H₅⁴⁺ as an irregular planar cluster: a lower bound from the local energy of a combination of Slater functions

An electron moves around these fixed nuclei, with positions (x, y, z) in bohr:
  1: charge 1 at (−1.4, 1.5, 0)
  2: charge 1 at (0.2, −1.3, 0)
  3: charge 1 at (1.8, 1.5, 0)
  4: charge 1 at (−3.6, −0.8, 0)
  5: charge 1 at (3.1, −1, 0)
E is the ground-state energy. In atomic units, without the constant repulsion between the nuclei, H = −∇²/2 + V, where V is the sum over the nuclei of −(charge)/(distance from the nucleus). Write Δ for ∇².
A variational calculation with many Gaussians gives E ≈ −1.8500 (computed). The task is to prove a lower bound without a basis set.

Terms that are alike share a coefficient, and are written as sums:
  Σ is over all the nuclei
  Σ_A is over nucleus 1
  Σ_B is over nucleus 2
  Σ_D is over nucleus 4
  Σ_F is over nucleus 5
  Σ_K is over the pair (3, 5), 2.8 apart
  Σ_L is over the pair (2, 5), 2.9 apart
  Σ_M is over the pair (1, 2), 3.2 apart
  Σ_N is over the pair (1, 3), 3.2 apart
  Σ_P is over the pair (2, 3), 3.2 apart
  Σ_T is over the triple (2, 3, 5)
  Σ_U is over the triple (1, 2, 3)
Inside a sum, a, b and d are the electron's distances from the first, second and third nucleus. So |∇a| = 1 and Δa = 2/a, and c = ∇a·∇b is the cosine of the angle between the directions to the two nuclei. Also r² = x² + y² + z².

For a positive function P, which may have cusps but no kink across a surface, the local energy of φ = P is
  W = Hφ/φ = V − ΔP/(2P).
For any state ψ, integration by parts gives ⟨ψ|H − W|ψ⟩ = ∫|∇ψ − ψ∇φ/φ|²/2 ≥ 0, so E ≥ inf W (Barta's inequality). If P is a linear combination of fixed functions, W ≥ a given bound is one linear constraint on the coefficients for each point, so the best bound comes from linear programs, and needs no integrals. Only a few constraints are active. Adding a multiple of f to P changes W at the rate ((V − W)f − Δf/2)/P. The sum of these rates, weighted by the active constraints' Lagrange multipliers, is the rate at which the best bound starts to change, so it gives the coefficient's sign. The exception is an f that outgrows P far away, as a negative coefficient would then make P negative. Limits are for ε → 0⁺. Where W diverges, the constraint is that its leading coefficient is not negative, and the rates are those of that coefficient. The rates use the printed coefficients. Multipliers and optimized values are only computed. The multipliers add up to 1, apart from those where W diverges, and negligible ones are left out. “Proved” means that P > 0 and W ≥ the bound were verified for all configurations by interval arithmetic on boxes, with 1/r as a coordinate far away, and with each pole bounded through its coefficient. Proved bounds are rounded down, and the gaps and their percentages come from the bounds and E as printed.

Far away, W tends to −k²/2 if P falls off as exp(−kr), so the bound can only approach E if k ≤ √(−2E) ≈ 1.92. Start with equal orbitals on all the nuclei, P = Σ(exp(−1.6a)). At a nucleus, W has a pole with coefficient 1.6/P minus the charge. For one nucleus of each kind:
  nucleus 1: P ≈ 1.018, coefficient 0.572
  nucleus 2: P ≈ 1.023, coefficient 0.564
  nucleus 3: P ≈ 1.023, coefficient 0.564
  nucleus 4: P ≈ 1.008, coefficient 0.587
  nucleus 5: P ≈ 1.021, coefficient 0.567
No pole is negative, and E ≥ −2.61 is proved, which leaves a gap of 0.76 to the computed E. W is lowest at (0.3, 0.4, 0), 1.7 from nucleus 2, which is constraint (1).

Each new term comes from a scan of simple ones, with exponents and constants sized from the variational calculation. Every candidate in turn is added, with all the coefficients roughly optimized, and is set aside if that fails or makes them very large. One of the rest is picked by how close its bound comes to the computed E, with a penalty for a long formula. The other candidates shown are sampled afterwards, favouring those that gain, but leaving out any that beat it or nearly tie. Pairs of the candidates shown are tried too, though some may be skipped. A pair is kept only if it looks clearly better than those tried that include the term picked and have no tiny coefficient. The search also tries dropping a term that it added earlier. These tries are reported only when they are adopted.

Round 1. About 230 candidates are tried for a term βf, including these:
  f = Σ_M(exp(−0.8a − 1.6b)), Δf = Σ_M((−1.6/a − 3.2/b + 3.2 + 2.56c) exp(−0.8a − 1.6b)).
  f = Σ_P((a + b)² exp(−0.8a − 0.8b)), Δf = Σ_P((4(a + b)/a − 1.6(a + b)²/a + 4(a + b)/b − 1.6(a + b)²/b + 4(1 + c) − 6.4(1 + c)(a + b) + 1.28(1 + c)(a + b)²) exp(−0.8a − 0.8b)). It outgrows P far away, so β ≥ 0.
  f = Σ_U((a + b + d) exp(−0.54a − 0.54b − 0.54d)).
  f = y² exp(−1.6√(2 + r²))/(2 + r²), Δf = (2/(2 + r²) − 11.2y²/((2 + r²)√(2 + r²)) − 14y²/(2 + r²)² + 2.56r²y²/(2 + r²)² + 8r²y²/((2 + r²)²√(2 + r²)) + 8r²y²/(2 + r²)³) exp(−1.6√(2 + r²)).
  f = Σ_P((a − b) exp(−1.6a)), Δf = Σ_P((2/a − 2/b − 6.4 + 3.2b/a + 2.56a − 2.56b + 3.2c) exp(−1.6a)).
  f = Σ_N(exp(−0.8a − 1.6b)), Δf = Σ_N((−1.6/a − 3.2/b + 3.2 + 2.56c) exp(−0.8a − 1.6b)).
With all the coefficients optimized again:
  f | rate at (1) | best β | bound
  Σ_M(exp(−0.8a − 1.6b)) | 0.062 | 0.23 | −2.60
  Σ_P((a + b)² exp(−0.8a − 0.8b)) | 3.3 | 0.48 | −2.24
  Σ_U((a + b + d) exp(−0.54a − 0.54b − 0.54d)) | 1.7 | 2.6 | −2.27
  y² exp(−1.6√(2 + r²))/(2 + r²) | 0.015 | no gain (meaning under about 1% of what is left to gain)
  Σ_P((a − b) exp(−1.6a)) | 1.0 | 0.20 | −2.47
  Σ_N(exp(−0.8a − 1.6b)) | 0.033 | 0.29 | −2.60
Keep Σ_P((a + b)² exp(−0.8a − 0.8b)), so that P = Σ(exp(−1.6a)) + β Σ_P((a + b)² exp(−0.8a − 0.8b)).
With β = 0.5, E ≥ −2.25 is proved, which leaves a gap of 0.40.
At the optimum, the active constraints are:
  (1) (0.62, −0.56, 0), 0.85 from nucleus 2: multiplier 0.69
  (2) (−2.2, 0.1, 0), 1.6 from nucleus 1: multiplier 0.31

Round 2. About 230 candidates are tried for a term γf, including these:
  f = Σ_L(b² exp(−1.6a)), Δf = Σ_L((6 − 3.2b²/a + 2.56b² − 6.4bc) exp(−1.6a)).
  f = Σ_L((a + b)² exp(−0.8a − 0.8b)), Δf = Σ_L((4(a + b)/a − 1.6(a + b)²/a + 4(a + b)/b − 1.6(a + b)²/b + 4(1 + c) − 6.4(1 + c)(a + b) + 1.28(1 + c)(a + b)²) exp(−0.8a − 0.8b)).
  f = Σ_K(exp(−1.6a)/(5 + b)), Δf = Σ_K((−3.2/(a(5 + b)) + 2.56/(5 + b) − 2/(b(5 + b)²) + 3.2c/(5 + b)² + 2/(5 + b)³) exp(−1.6a)).
  f = Σ_U((a + b + d) exp(−0.54a − 0.54b − 0.54d)).
With all the coefficients optimized again:
  f | rates at (1), (2) | weighted sum | best γ | bound
  Σ_L(b² exp(−1.6a)) | −1.5, −0.011 | −1.0 | −0.022 | −2.23
  Σ_L((a + b)² exp(−0.8a − 0.8b)) | 0.088, −0.0011 | 0.060 | no gain
  Σ_K(exp(−1.6a)/(5 + b)) | −0.0041, −0.00035 | −0.0029 | no gain
  Σ_U((a + b + d) exp(−0.54a − 0.54b − 0.54d)) | 0.11, 0.090 | 0.10 | 1.3 | −2.18
Keep Σ_U((a + b + d) exp(−0.54a − 0.54b − 0.54d)), so that P = Σ(exp(−1.6a)) + β Σ_P((a + b)² exp(−0.8a − 0.8b)) + γ Σ_U((a + b + d) exp(−0.54a − 0.54b − 0.54d)).
With γ = 1.3 and β = 0.4, E ≥ −2.19 is proved, which leaves a gap of 0.34.

Round 3. About 230 candidates are tried for a term δf, including these:
  f = Σ_B(a³ exp(−1.6a)), Δf = Σ_B((12a − 12.8a² + 2.56a³) exp(−1.6a)). It outgrows P far away, so δ ≥ 0.
  f = Σ_D(a² exp(−1.6a)), Δf = Σ_D((6 − 9.6a + 2.56a²) exp(−1.6a)).
  f = r² exp(−1.6√(5 + r²)), Δf = (6 + 2.56r⁴/(5 + r²) + 1.6r⁴/((5 + r²)√(5 + r²)) − 11.2r²/√(5 + r²)) exp(−1.6√(5 + r²)).
  f = Σ_A(exp(−1.6a)/(5 + a)), Δf = Σ_A((−3.2/(a(5 + a)) + 2.56/(5 + a) − 2/(a(5 + a)²) + 3.2/(5 + a)² + 2/(5 + a)³) exp(−1.6a)).
  f = Σ_F(a exp(−1.6a)), Δf = Σ_F((2/a − 6.4 + 2.56a) exp(−1.6a)).
  f = z² exp(−1.6√(5 + r²))/(5 + r²), Δf = (2/(5 + r²) − 11.2z²/((5 + r²)√(5 + r²)) − 14z²/(5 + r²)² + 2.56r²z²/(5 + r²)² + 8r²z²/((5 + r²)²√(5 + r²)) + 8r²z²/(5 + r²)³) exp(−1.6√(5 + r²)).
With all the coefficients optimized again:
  f | best δ | bound
  Σ_B(a³ exp(−1.6a)) | 0.048 | −2.18
  Σ_D(a² exp(−1.6a)) | 0.056 | −2.17
  r² exp(−1.6√(5 + r²)) | 0.41 | −2.18
  Σ_A(exp(−1.6a)/(5 + a)) | −2.3 | −2.17
  Σ_F(a exp(−1.6a)) | 0.46 | −2.16
  z² exp(−1.6√(5 + r²))/(5 + r²) | −26 | −2.15
Keep z² exp(−1.6√(5 + r²))/(5 + r²), so that P = Σ(exp(−1.6a)) + β Σ_P((a + b)² exp(−0.8a − 0.8b)) + γ Σ_U((a + b + d) exp(−0.54a − 0.54b − 0.54d)) + δz² exp(−1.6√(5 + r²))/(5 + r²).
With δ = −26, γ = 0.9 and β = 0.5, E ≥ −2.17 is proved, which leaves a gap of 0.32.

Round 4. So far k = 1.6. Try other values in P = Σ(exp(−ka)) + β Σ_P((a + b)² exp(−0.5ka − 0.5kb)) + γ Σ_U((a + b + d) exp(−ka/3 − kb/3 − kd/3)) + δz² exp(−k√(5 + r²))/(5 + r²), with k/3 rounded up to two digits, optimizing the coefficients for each:
  k = 1.3: −2.13
  k = 1.5: −2.14
  k = 1.6: −2.15
  k = 1.8: −2.28
  k = 1.9: −2.38
Keep k = 1.3, so that P = Σ(exp(−1.3a)) + β Σ_P((a + b)² exp(−0.65a − 0.65b)) + γ Σ_U((a + b + d) exp(−0.44a − 0.44b − 0.44d)) + δz² exp(−1.3√(5 + r²))/(5 + r²).
With δ = −9, γ = 0.6 and β = 0.06, E ≥ −2.14 is proved, which leaves a gap of 0.29.
At the optimum, the active constraints are:
  (1) (2.1, −0.4, 0), 1.2 from nucleus 5: multiplier 0.89
  (2) (0, 0, 1.4), 1.9 from nucleus 2: multiplier 0.06
  (3) (0.27, −1.12, 0), 0.19 from nucleus 2: multiplier 0.05

Round 5. About 230 candidates are tried for a term ηf, including these:
  f = Σ_T(exp(−0.44a − 0.44b − 0.44d)).
  f = Σ_P((b² − a²) exp(−3b)), Δf = Σ_P((6a²/b − 18b − 9a² + 12ac + 9b²) exp(−3b)).
  f = Σ_P((b² − a²) exp(−4b)), Δf = Σ_P((8a²/b − 24b − 16a² + 16ac + 16b²) exp(−4b)).
  f = Σ_P(exp(−0.26a − 1.04b)), Δf = Σ_P((−0.52/a − 2.08/b + 0.0676(17 + 8c)) exp(−0.26a − 1.04b)).
  f = Σ_L(a exp(−1.3b)), Δf = Σ_L((2/a − 2.6a/b + 1.69a − 2.6c) exp(−1.3b)).
  f = Σ_F(a exp(−1.3a)), Δf = Σ_F((2/a − 5.2 + 1.69a) exp(−1.3a)).
With all the coefficients optimized again:
  f | rates at (1), (2), (3) | weighted sum | best η | bound
  Σ_T(exp(−0.44a − 0.44b − 0.44d)) | 0.12, 0.023, −0.11 | 0.10 | 1.4 | −2.043
  Σ_P((b² − a²) exp(−3b)) | 0.092, 0.0033, −0.0050 | 0.082 | no gain
  Σ_P((b² − a²) exp(−4b)) | 0.019, −0.00015, −0.00035 | 0.017 | no gain
  Σ_P(exp(−0.26a − 1.04b)) | 0.0023, 0.024, −0.10 | −0.0015 | no gain
  Σ_L(a exp(−1.3b)) | −0.35, −0.0033, −0.14 | −0.32 | −0.16 | −2.093
  Σ_F(a exp(−1.3a)) | 0.22, 0.012, −0.27 | 0.18 | 0.18 | −2.100
Keep Σ_T(exp(−0.44a − 0.44b − 0.44d)), so that P = Σ(exp(−1.3a)) + β Σ_P((a + b)² exp(−0.65a − 0.65b)) + γ Σ_U((a + b + d) exp(−0.44a − 0.44b − 0.44d)) + δz² exp(−1.3√(5 + r²))/(5 + r²) + η Σ_T(exp(−0.44a − 0.44b − 0.44d)).
With η = 1, δ = −4, γ = 0.5 and β = 0, E ≥ −2.048 is proved, which leaves a gap of 0.20.

So far, P = Σ(exp(−1.3a)) + 0.5 Σ_U((a + b + d) exp(−0.44a − 0.44b − 0.44d)) − 4z² exp(−1.3√(5 + r²))/(5 + r²) + Σ_T(exp(−0.44a − 0.44b − 0.44d))
gives E ≥ −2.048. The gap is 11% of the binding energy, −E.

The search went further. Those steps are left out, as each gained little or was not proved, but they did lead to a better bound. The best one proved is E ≥ −2.019, which leaves a gap of 0.17, and comes from
  P = Σ(exp(−1.3a)) + 0.6 Σ_U((a + b + d) exp(−0.44a − 0.44b − 0.44d)) − 4.9z² exp(−1.3√(5 + r²))/(5 + r²) + 1.4 Σ_T(exp(−0.44a − 0.44b − 0.44d)) + 2 Σ_P(exp(−0.65a − 0.65b)/(a + b)).